Ground-state phase diagram of the Ising model on the lattice of A15 chains

The infinite lattice of A15 chains has sites (0,2,−1), (2,−1,0), (2,1,0), (0,2,1), (−1,0,2), (1,0,2), repeated with periods (4,0,0), (0,4,0) and (0,0,4), with metric R² = x² + y² + z². Each site has a spin σ = ±1, and H = Σ J σᵢσⱼ, counting each pair once, with couplings labelled by symmetry class.

class | R² | example | pairs per site
1 | 4 | (2,−1,0) to (2,1,0) | 1
2 | 6 | (2,1,0) to (0,2,1) | 4
3 | 14 | (−2,1,0) to (1,0,2) | 8

Bound the ground-state energy per site, E₀, for all real J₁, J₂ and J₃.

With spatial averages C = ⟨σᵢσⱼ⟩, the energy per site is E = J₁C₁ + 4J₂C₂ + 8J₃C₃. An inequality that holds in every state of a small cluster can be averaged over all the cluster's symmetry images. That makes it a linear constraint on these moments in any configuration, periodic or not. Below, a, b, c, … are the values on a cluster's sites, in order, and brackets give the classes of their pairs.

On the triangle a (2,−1,0), b (2,1,0), c (0,2,1) [ab in class 1; bc in 2; ac in 3], ⟨(a−b+c)²⟩ = 3 − 2C₁ − 2C₂ + 2C₃ ≥ 1, as the sum is odd, so L₁ = 1 − C₁ − C₂ + C₃ ≥ 0.
On the sites of L₁, (b+c−a)² ≥ 1 gives L₂ = 1 − C₁ + C₂ − C₃ ≥ 0.
On the triangle a (−2,1,0), b (0,2,1), c (1,0,2) [ab, bc in 2; ac in 3], (a−b+c)² ≥ 1 gives L₃ = 1 − 2C₂ + C₃ ≥ 0.
On (0,2,−1), (−2,−1,0), (1,0,2) [all pairs in class 3], (a+b+c)² ≥ 1 gives L₄ = 1 + 3C₃ ≥ 0.
On (−2,−1,0), (0,2,1), (1,0,2) [bc in 2; ab, ac in 3], (b+c−a)² ≥ 1 gives L₅ = 1 + C₂ − 2C₃ ≥ 0.
On (2,1,0), (0,2,1), (1,0,2) [all pairs in class 2], (a+b+c)² ≥ 1 gives L₆ = 1 + 3C₂ ≥ 0.
On (2,−1,0), (2,1,0), (1,0,2) [ab in 1; ac, bc in 2], (a+b−c)² ≥ 1 gives L₇ = 1 + C₁ − 2C₂ ≥ 0.
On (2,−1,0), (2,1,0), (−1,0,2) [ab in 1; ac, bc in 3], (a+b−c)² ≥ 1 gives L₈ = 1 + C₁ − 2C₃ ≥ 0.
On the sites of L₈, (a+b+c)² ≥ 1 gives L₉ = 1 + C₁ + 2C₃ ≥ 0.
On a (2,−1,0), b (2,1,0), c (0,2,1), d (1,0,2), e (3,0,2) [ab, de in 1; ad, ae, bc, bd, be, cd in 2; ac, ce in 3], ⟨(a+b+c+d+e)²⟩ = 5 + 4C₁ + 12C₂ + 4C₃ ≥ 1, so L₁₀ = 1 + C₁ + 3C₂ + C₃ ≥ 0.
On a (−1,0,−2), b (1,0,−2), c (0,−2,−1), d (0,2,−1), e (−2,−1,0), f (2,−1,0), g (−2,1,0), k (2,1,0), l (0,−2,1), m (0,2,1), o (−1,0,2), p (1,0,2), add these lines, whose means follow the arrows:
  3(ab + cl + dm + eg + fk + op) → 18C₁
  ac + ad + ae + ag + bc + bd + bf + bk + ce + cf + dg + dk + el + eo + fl + fp + gm + go + km + kp + lo + lp + mo + mp → 24C₂
  2(af + ak + al + am + be + bg + bl + bm + cg + ck + co + cp + de + df + do + dp + em + ep + fm + fo + gl + gp + kl + ko) → 48C₃
Over 2¹² states the least sum is −18, so L₁₁ = 3 + 3C₁ + 4C₂ + 8C₃ ≥ 0.

These enclose a polytope with 9 vertices. As E is linear, its least value at a vertex bounds E₀ from below.

vertex | k with Lₖ = 0 | C₁ | C₂ | C₃ | E
I | 1, 2, 3, 5, 7, 8 | 1 | 1 | 1 | J₁ + 4J₂ + 8J₃
II | 1, 2, 4, 6 | 1 | −1/3 | −1/3 | (3J₁ − 4J₂ − 8J₃)/3
III | 4, 6, 10, 11 | 1/3 | −1/3 | −1/3 | (J₁ − 4J₂ − 8J₃)/3
IV | 7, 8, 9, 10, 11 | −1 | 0 | 0 | −J₁
V | 1, 3, 4 | 1/3 | 1/3 | −1/3 | (J₁ + 4J₂ − 8J₃)/3
VI | 2, 5, 6 | 1/3 | −1/3 | 1/3 | (J₁ − 4J₂ + 8J₃)/3
VII | 3, 4, 7, 9 | −1/3 | 1/3 | −1/3 | (4J₂ − J₁ − 8J₃)/3
VIII | 5, 6, 8, 10 | −1/3 | −1/3 | 1/3 | (8J₃ − J₁ − 4J₂)/3
IX | 4, 9, 11 | −1/3 | 1/6 | −1/3 | (2J₂ − J₁ − 8J₃)/3

Periodic structures realize these:
I: σ = +1 everywhere.
II: σ = −1 only where y ≡ 1 mod 2 (6-site cell).
III: σ = −1 only where y ≡ 0, 3 mod 4 (6-site cell).
IV: σ = −1 only where x − y + z ≡ 3 mod 4 (6-site cell).
V: σ = +1 only where y + z ≡ 1, 3 mod 8 (12-site cell).
VI: σ = +1 only where 2x + y + z ≡ 1, 3 mod 8 (12-site cell).
VII: σ = −1 only where 2x + 3y + z ≡ 0, 1, 3 mod 8 (12-site cell).
VIII: σ = −1 only where 2x + y + z ≡ 0, 1, 3 mod 8 (12-site cell).
IX: σ = −1 only at (0,2,−5), (3,0,−2), (2,−5,0), (2,1,0), (2,5,0), (2,7,0), (0,2,1), (0,6,1), (1,0,2), (3,0,2), (0,−2,3), (1,0,6), with periods (4,0,0), (0,4,4), (0,8,−8) (24-site cell).

As all 9 are realized, the bound is always exact. A realized vertex is a ground state wherever no adjacent vertex (in brackets) is lower, for example:
III: J₁ ≥ 0 (II), J₂ + 2J₃ ≥ J₁ (IV), 8J₃ ≥ J₁ (VIII), 3J₂ ≥ J₁ (IX).
IV: J₁ + 2J₂ + 4J₃ ≥ 0 (I), J₁ ≥ J₂ + 2J₃ (III), J₁ + 2J₂ ≥ 4J₃ (VII), J₁ + 4J₃ ≥ 2J₂ (VIII), J₁ + J₂ ≥ 4J₃ (IX).
V: J₁ + 4J₂ + 16J₃ ≥ 0 (I), J₁ ≥ 4J₂ (II), J₁ ≤ 0 (VII).
VI: J₁ + 8J₂ + 8J₃ ≥ 0 (I), J₁ ≥ 8J₃ (II), J₁ ≤ 0 (VIII).
VII: J₁ + 2J₂ + 8J₃ ≥ 0 (I), 4J₃ ≥ J₁ + 2J₂ (IV), J₁ ≥ 0 (V), J₂ ≤ 0 (IX).
VIII: J₁ + 4J₂ + 4J₃ ≥ 0 (I), J₁ ≥ 8J₃ (III), 2J₂ ≥ J₁ + 4J₃ (IV), J₁ ≥ 0 (VI).
IX: J₁ ≥ 3J₂ (III), 4J₃ ≥ J₁ + J₂ (IV), J₂ ≥ 0 (VII).

The last table starts from the box in which each moment has its own range, and admits the Lₖ by cluster size. It counts the region's vertices and those that a structure realizes. The searches whose results were kept took 0.6 s.

inequalities | vertices | realized | relative volume
none | 8 | 1 | 9.46
up to 3 sites | 9 | 7 | 1.08
up to 5 sites | 9 | 8 | 1.01
up to 12 sites | 9 | 9 | 1.00